Ground-state bootstrap of two coupled Kerr oscillators with one- and three-photon driving

Bosonic modes a and b have, with no cut-off on the number of quanta,
  H = a†²a² − a†a − 3(a† + a) + 2b†²b² − 3b†b − 0.25(b†³ + b³) + (a†b + b†a) + 2a†b†ab.
Bound its lowest eigenvalue E₀ on both sides.

Bounds, including derived ones, are rounded outwards (lower ones down, upper ones up). Widths and growth factors come from the printed numbers.

Means are taken in a ground state, averaged over complex conjugation, so they are real. The equations of motion are
  [a, H] = 2a†a² + 2b†ab − a + b − 3
  [b, H] = 2a†ab + 4b†b² − 0.75b†² + a − 3b
Stationarity, ⟨[O, H]⟩ = 0, gives
  O = a: 2⟨a†a²⟩ + 2⟨b†ab⟩ − ⟨a⟩ + ⟨b⟩ − 3 = 0
  O = b: 2⟨a†ab⟩ + 4⟨b†b²⟩ − 0.75⟨b²⟩ + ⟨a⟩ − 3⟨b⟩ = 0
  O = a²: 4⟨a†a³⟩ + 4⟨b†a²b⟩ + 2⟨ab⟩ − 6⟨a⟩ = 0
  O = a†b: 2⟨b†²ab⟩ − 0.75⟨ab²⟩ + ⟨a†a⟩ − 2⟨b†a⟩ − ⟨b†b⟩ + 3⟨b⟩ = 0
  O = ab: 4⟨a†a²b⟩ + 6⟨b†ab²⟩ − 0.75⟨b†²a⟩ + ⟨a²⟩ − 2⟨ab⟩ + ⟨b²⟩ − 3⟨b⟩ = 0
No operator lowers the ground energy, so ⟨O†[H, O]⟩ ≥ 0:
  O = a: −2⟨a†²a²⟩ − 2⟨a†b†ab⟩ + ⟨a†a⟩ − ⟨b†a⟩ + 3⟨a⟩ ≥ 0
  O = a†: 2⟨a†²a²⟩ + 2⟨a†b†ab⟩ + 3⟨a†a⟩ + ⟨b†a⟩ + 2⟨b†b⟩ − 3⟨a⟩ − 1 ≥ 0
  O = b: −2⟨a†b†ab⟩ − 4⟨b†²b²⟩ + 0.75⟨b³⟩ − ⟨b†a⟩ + 3⟨b†b⟩ ≥ 0
  O = b†: 2⟨a†b†ab⟩ + 4⟨b†²b²⟩ − 0.75⟨b³⟩ + 2⟨a†a⟩ + ⟨b†a⟩ + 5⟨b†b⟩ − 3 ≥ 0
  O = a†a: −⟨b†a⟩ + 3⟨a⟩ ≥ 0
  O = a†b: −2⟨a†b†²ab²⟩ + 0.75⟨a†ab³⟩ − ⟨a†b†a²⟩ + 2⟨a†b†ab⟩ + ⟨b†²ab⟩ − 2⟨b†²b²⟩ − 3⟨b†ab⟩ + 0.75⟨b³⟩ − ⟨b†a⟩ + 2⟨b†b⟩ ≥ 0

For a short certificate, H equals −9.26 + v†Gv, where the positive pivots of G's Gaussian elimination show that it is a sum of squares:
  v = (b², b†b, a†a, b, a, b†, a†, 1), G = [0.823, 0, 0, 0.3647, 0, −0.25, 0, 0.0716; 0, 1.177, 1, −0.3784, 0.4669, 0.0137, −0.4669, −2.762; 0, 1, 1, −0.0476, 0.5444, 0.0476, −0.5444, −2.358; 0.3647, −0.3784, −0.0476, 1.25336, 1.054, −0.0716, 0.0293, −0.045; 0, 0.4669, 0.5444, 1.054, 2.3265, −0.0293, 0, −3.204; −0.25, 0.0137, 0.0476, −0.0716, −0.0293, 0.09364, −0.054, 0.0313; 0, −0.4669, −0.5444, 0.0293, 0, −0.054, 0.3895, 0.7484; 0.0716, −2.762, −2.358, −0.045, −3.204, 0.0313, 0.7484, 8.77686], pivots ≈ 0.82, 1.2, 0.15, 0.47, 0.14, 0.0029, 0.0032, 0.034
So E₀ ≥ −9.26.

By themselves, squares O†O with O above degree 2 add nothing, since their leading terms can't cancel. They count in the rows that impose both ⟨O†O⟩ ≥ 0 and ⟨O†[H, O]⟩ ≥ 0. The table has the least and greatest ⟨H⟩ that the constraints allow, for all O up to a degree, from exactly checked semidefinite duals. The width between them is relative to 1.29, the best upper bound's gain over the best coherent state, whose energy is about −7.709.

constraints | free moments | lower | upper | width | seconds
squares only | 37 | −9.015 | none | — | 0.05
both, degree 2 | 55 | −9.015 | −6.71 | 1.8 | 0.2
both, degree 3 | 129 | −8.99687 | −8.9917 | 0.0040 | 3
both, degree 4 | 241 | −8.99674747 | −8.99674740 | 5.4×10⁻⁸ | 35

A trial state with 30 oscillator states a mode gives E₀ ≤ −8.99674746. With constraints left out at degree 3, each bound's distance from the opposite end of the best interval, [−8.99674747, −8.99674746], grows by the factor in brackets:

restriction | lower | upper
O above degree 2 only annihilates | −9.0043 (×62) | −8.76 (×47)
O above degree 2 has at most one creation operator | −8.9994 (×22) | −8.85 (×29)
no O above degree 2 mixes modes | −9.0000 (×27) | −8.68 (×63)
⟨O†[H, O]⟩ ≥ 0 only to degree 2, stationarity kept | −8.99693 (×1.5) | −8.89 (×21)
⟨O†O⟩ only to degree 2 | −9.0066 (×80) | −8.86 (×27)

With ⟨H⟩ at most the trial state's energy, the constraints bound other means, beside uncertified values.

mean of | certified at degree 3 | an optimum with squares only
a†a | [1.57420, 1.57439] | 1.56
b†b | [0.73817, 0.73835] | 0.76
a†²a² | [1.91193, 1.91234] | 1.88
a† + a | [2.38572, 2.38587] | 2.37
a†² + a² | [2.30363, 2.30395] | 2.27
a†b + b†a | [−2.01337, −2.01302] | −2.02
a†b† + ab | [−1.22445, −1.22408] | −1.20
a†b†ab | [0.88131, 0.88158] | 0.90

The best coherent state, rounded to a = 1.3 and b = −0.6, gives E₀ ≤ −7.689. The ratio ⟨a†²a²⟩/⟨a†a⟩² is in [0.7713, 0.7717], so the number distribution is narrower than Poisson's. The variance of a + a† is in [0.7596, 0.7611], below the vacuum's 1. The covariance of a†a and b†b is negative, in [−0.28115, −0.28044].